The anatomy of a DQG certificate for H₂CNF with N–F at 2 Å, (8e, 8o)

The model geometry is planar Cs, with these bond lengths in Å: C–N 1.27; N–F 1.38; C–H1 1.09; C–H2 1.09. Angles: F–N–C 110°, H1–C–N 116°, H2–C–N 123°. Dihedral: H1–C–N–F 180°. From there N–F is set to 2 Å, the pieces moving rigidly. H is the Coulomb Hamiltonian of 8 electrons in the 8 natural orbitals of a ¹A′ CASSCF/cc-pVDZ solution, with 8 inner orbitals (7 a′, 1 a″) kept full. This finite model is defined by its integrals in double precision, and its lower bounds say nothing about the continuum.

Orbitals (Cs labels; main atomic weights):
1 (a′): σ(C–N, C–H1); N 2p 33%, C 2p 24%, C 2s 22%
2 (a′): σ(C–N, C–H1); C 2p 48%, N 2p 25%
3 (a″): π(C–N); N 2p 55%, C 2p 45%
4 (a′): σ(N–F); F 2p 59%, N 2p 37%
5 (a′): σ*(N–F); N 2p 54%, F 2p 39%
6 (a″): π*(C–N); C 2p 54%, N 2p 45%
7 (a′): σ*(C–N, C–H1); C 2s 34%, N 2p 22%, C 2p 18%
8 (a′): σ*(C–H1); C 2p 42%, H1 1s 41%

The determinant Φ with occupations |22220000⟩ lies at −192.7108 hartree. E is H's lowest singlet eigenvalue, in millihartree (mEh) from there, and −E will be called the correlation energy. Which spin and symmetry blocks of the D, Q and G conditions carry the lower bound, and which squares hold its slack?

Energy bounds are rounded outwards (lower ones down, upper ones up). The gaps and percentages that follow come from the printed numbers, except the channels' shares in Φ and Ψ, which are rounded to add up to 100%.

⟨H⟩ is linear in the one- and two-electron density matrices (the moments), so its minimum under conditions that every state obeys is a lower bound, here certified in interval arithmetic. The minimizing moments are called the optimum. With annihilators a, occupations n = a†a and their total N, ⟨B†B⟩ ≥ 0 for any linear combination B of monomials aa (D), a†a† (Q) or a†a (G). For aaa (T1) or a†aa (T2), the three-electron terms cancel in ⟨B†B + BB†⟩ ≥ 0. T2′ is ⟨B†B + CC†⟩ ≥ 0, where C is of type a†aa and B adds single annihilators to it. The moments are spin-invariant, and obey the sum rules ⟨X(N − 8)⟩ = ⟨XS_z⟩ = 0 for X = 1 or a†a. So the 8 electrons form 10 singlet and 18 triplet pairs, as do the 8 holes. The singlet operators are P(p,q) = (a_p↑a_q↓ + a_q↑a_p↓)/√2, P(p,p) = a_p↑a_p↓ and C(p,q) = (a†_p↑a_q↑ + a†_p↓a_q↓)/√2, and the triplets are represented by R(p,q) = a_p↑a_q↑ and M(p,q) = a†_p↑a_q↓. Each condition thus splits into a singlet and a triplet channel, which are matrices with a row for each operator.

Full CI (924 ¹A′ functions) gives a state Ψ with the leading weights |22220000⟩ 0.785, |22202000⟩ 0.151, |22020200⟩ 0.024, |22002200⟩ 0.0049, |22111100⟩ 0.0046, |12120110⟩ 0.0045 and occupations 1.981, 1.977, 1.921, 1.671, 0.331, 0.079, 0.022, 0.018. Ψ proves E ≤ −209.019 and is numerically exact, so a lower bound's gap to that is its own slack. DQG gives E ≥ −225.12 in 0.4 s, a gap of 16.101 mEh, or 7.7% of the correlation energy.

The multipliers found write H − L = Σ w B†B, with L the bound and w ≥ 0 in mEh, up to the sum rules and the spin average. So in Φ the squares add up to −L = 225.12 mEh. These are the largest, with the leading terms of each normalized B (all such details are uncertified).
block | terms of B that annihilate Φ | its other terms | w | ⟨B†B⟩ in Φ | product
G singlet A′ | 0.48 C(1,7) + 0.47 C(2,7) − 0.38 C(3,6) + … | −0.16 C(6,3) + 0.10 C(4,4) − 0.09 C(2,2) − 0.07 C(1,1) + 0.07 C(5,4) + … | 1559 | 0.042 | 65.5
G singlet A′ | −0.44 C(4,5) + 0.44 C(5,5) − 0.23 C(8,8) + … | 0.44 C(4,4) − 0.21 C(1,1) − 0.20 C(2,2) − 0.20 C(5,4) + … | 705 | 0.039 | 27.5
Q singlet A′ | 0.79 P†(4,5) − 0.54 P†(4,4) + 0.13 P†(2,5) + … | −0.24 P†(5,5) | 373 | 0.059 | 22.0
G triplet A′ | 0.75 M(4,5) + 0.26 M(7,7) − 0.24 M(4,4) + … | −0.32 M(5,4) + … | 168 | 0.11 | 18.5
That is 59% of the sum.

In Ψ they add up to the gap, and the bound would be exact if every B annihilated Ψ. These are the largest there.
block | terms of B that annihilate Φ | its other terms | w | ⟨B†B⟩ in Ψ | product
G singlet A′ | 0.48 C(1,7) + 0.47 C(2,7) − 0.38 C(3,6) + … | −0.16 C(6,3) + 0.10 C(4,4) − 0.09 C(2,2) − 0.07 C(1,1) + 0.07 C(5,4) + … | 1559 | 0.0011 | 1.71
D triplet A′ | 0.63 R(1,7) − 0.63 R(2,8) − 0.35 R(3,6) + … | none above 0.01 | 1098 | 0.00081 | 0.889
G singlet A′ | 0.67 C(3,6) + 0.38 C(1,2) − 0.33 C(7,8) + … | −0.16 C(5,4) + 0.11 C(6,3) + 0.06 C(1,1) − 0.05 C(3,3) − 0.04 C(7,2) + … | 334 | 0.0026 | 0.868
G singlet A′ | −0.44 C(4,5) + 0.44 C(5,5) − 0.23 C(8,8) + … | 0.44 C(4,4) − 0.21 C(1,1) − 0.20 C(2,2) − 0.20 C(5,4) + … | 705 | 0.0012 | 0.846
That is 27% of the sum.

Each channel's share of those two sums, over all its squares before rounding, and the bound without it:
channel | rows | in Φ | in Ψ | E ≥ without it | factor on the gap
D singlet | 36 | 5% | 6% | −229.4 | ×1.27
D triplet | 28 | < 1% | 9% | −226.41 | ×1.08
Q singlet | 36 | 15% | 10% | −233.7 | ×1.53
Q triplet | 28 | < 1% | 1% | −225.17 | ×1.00
G singlet | 64 | 58% | 56% | −971 | ×47.3
G triplet | 64 | 22% | 18% | −235.1 | ×1.62

Without the G singlet, the optimum violates G, for example on orbitals 3 [π(C–N)], 5 [σ*(N–F)] and 6 [π*(C–N)]. Take B₁ = a†₆↓a₃↓, B₂ = n₅↑ and B₃ = a†₃↑a₆↑.
rounded mean of | Ψ | optimum
B₁†B₁ = n₃↓(1−n₆↓) = n₃↓ − n₃↓n₆↓ | 0.958 | 0.747
B₂†B₂ = n₅↑ | 0.165 | 0.445
B₃†B₃ = (1−n₃↑)n₆↑ = n₆↑ − n₃↑n₆↑ | 0.037 | 0.214
B₁†B₂ = n₅↑a†₃↓a₆↓ | 0.004 | 0.178
B₁†B₃ = a†₃↓a₆↓a†₃↑a₆↑ = a†₃↑a†₃↓a₆↓a₆↑ | −0.169 | −0.407
B₂†B₃ = n₅↑a†₃↑a₆↑ | 0.004 | 0.180
For B = B₁ − B₂ + 2B₃, the last column gives ⟨B†B⟩ = 0.747 + 0.445 + 4×0.214 − 2×0.178 − 4×0.407 − 4×0.180 = −0.656, against 0.571 in Ψ.

Without the G triplet, the optimum violates G, for example on orbitals 3 [π(C–N)], 4 [σ(N–F)], 5 [σ*(N–F)] and 6 [π*(C–N)]. Take B₁ = a†₆↑a₃↓, B₂ = a†₅↑a₄↓ and B₃ = a†₃↑a₆↓.
rounded mean of | Ψ | optimum
B₁†B₁ = n₃↓(1−n₆↑) = n₃↓ − n₃↓n₆↑ | 0.953 | 0.945
B₂†B₂ = n₄↓(1−n₅↑) = n₄↓ − n₄↓n₅↑ | 0.833 | 0.833
B₃†B₃ = (1−n₃↑)n₆↓ = n₆↓ − n₃↑n₆↓ | 0.032 | 0.040
B₁†B₂ = a†₃↓a₆↑a†₅↑a₄↓ = −a†₃↓a†₅↑a₆↑a₄↓ | −0.020 | −0.025
B₁†B₃ = a†₃↓a₆↑a†₃↑a₆↓ = −a†₃↑a†₃↓a₆↓a₆↑ | 0.169 | 0.193
B₂†B₃ = a†₄↓a₅↑a†₃↑a₆↓ = −a†₃↑a†₄↓a₆↓a₅↑ | −0.034 | −0.089
For B = 2B₁ − B₂ − 8B₃, the last column gives ⟨B†B⟩ = 4×0.945 + 0.833 + 64×0.040 + 4×0.025 − 32×0.193 − 16×0.089 = −0.327, against 0.821 in Ψ.

Without the Q singlet, the optimum violates Q, for example on orbitals 3 [π(C–N)], 4 [σ(N–F)] and 5 [σ*(N–F)]. Take B₁ = a†₅↑a†₅↓, B₂ = a†₄↑a†₄↓ and B₃ = a†₃↑a†₃↓.
rounded mean of | Ψ | optimum
B₁†B₁ = (1−n₅↑)(1−n₅↓) = 1 − n₅↑ − n₅↓ + n₅↑n₅↓ | 0.830 | 0.804
B₂†B₂ = (1−n₄↑)(1−n₄↓) = 1 − n₄↑ − n₄↓ + n₄↑n₄↓ | 0.160 | 0.141
B₃†B₃ = (1−n₃↑)(1−n₃↓) = 1 − n₃↑ − n₃↓ + n₃↑n₃↓ | 0.030 | 0.019
B₁†B₂ = a₅↓a₅↑a†₄↑a†₄↓ = a†₄↑a†₄↓a₅↓a₅↑ | −0.364 | −0.359
B₁†B₃ = a₅↓a₅↑a†₃↑a†₃↓ = a†₃↑a†₃↓a₅↓a₅↑ | −0.008 | −0.070
B₂†B₃ = a₄↓a₄↑a†₃↑a†₃↓ = a†₃↑a†₃↓a₄↓a₄↑ | 0.003 | −0.030
For B = B₁ + 2B₂ + 2B₃, the last column gives ⟨B†B⟩ = 0.804 + 4×0.141 + 4×0.019 − 4×0.359 − 4×0.070 − 8×0.030 = −0.512, against 0.126 in Ψ.

Without the D singlet, the optimum violates D, for example on orbitals 4 [σ(N–F)], 5 [σ*(N–F)] and 7 [σ*(C–N, C–H1)]. Take B₁ = a₄↓a₄↑, B₂ = a₅↓a₅↑ and B₃ = a₇↓a₇↑.
rounded mean of | Ψ | optimum
B₁†B₁ = n₄↑n₄↓ | 0.832 | 0.832
B₂†B₂ = n₅↑n₅↓ | 0.161 | 0.166
B₃†B₃ = n₇↑n₇↓ | 0.004 | 0.004
B₁†B₂ = a†₄↑a†₄↓a₅↓a₅↑ | −0.364 | −0.369
B₁†B₃ = a†₄↑a†₄↓a₇↓a₇↑ | −0.001 | −0.018
B₂†B₃ = a†₅↑a†₅↓a₇↓a₇↑ | 0.001 | −0.013
For B = B₁ + 2B₂ + 2B₃, the last column gives ⟨B†B⟩ = 0.832 + 4×0.166 + 4×0.004 − 4×0.369 − 4×0.018 − 8×0.013 = −0.140, against 0.040 in Ψ.

Without the D triplet, the optimum violates D, for example on orbitals 1, 2 [σ(C–N, C–H1)], 7 [σ*(C–N, C–H1)] and 8 [σ*(C–H1)]. Take B₁ = a₇↑a₂↑, B₂ = a₇↑a₁↑ and B₃ = a₈↑a₂↑.
rounded mean of | Ψ | optimum
B₁†B₁ = n₂↑n₇↑ | 0.0069 | 0.0058
B₂†B₂ = n₁↑n₇↑ | 0.0050 | 0.0022
B₃†B₃ = n₂↑n₈↑ | 0.0029 | 0.0009
B₁†B₂ = n₇↑a†₂↑a₁↑ | −0.0025 | −0.0025
B₁†B₃ = n₂↑a†₇↑a₈↑ | 0.0010 | 0.0014
B₂†B₃ = a†₁↑a†₇↑a₈↑a₂↑ | 0.0019 | 0.0016
For B = B₁ + 2B₂ − 2B₃, the last column gives ⟨B†B⟩ = 0.0058 + 4×0.0022 + 4×0.0009 − 4×0.0025 − 4×0.0014 − 8×0.0016 = −0.0102, against 0.0093 in Ψ.

Dropping a single symmetry block of G gives these lower bounds, and factors on the gap.
symmetry | rows | singlet | triplet
A′ | 40 | −970 (×47.3) | −235.0 (×1.61)
A″ | 24 | −231.6 (×1.40) | −225.20 (×1.00)

Adding three-index channels to DQG, one at a time:
added | rows | E ≥ | gap closed | seconds
T1 doublet | 168 | −214.24 | 68% | 0.8
T1 quartet | 56 | −222.93 | 14% | 0.5
T2′ doublet | 520 | −209.779 | 95% | 4.9
T2′ quartet | 224 | −216.22 | 55% | 1.0
all four | 968 | −209.767 | 95% | 6.5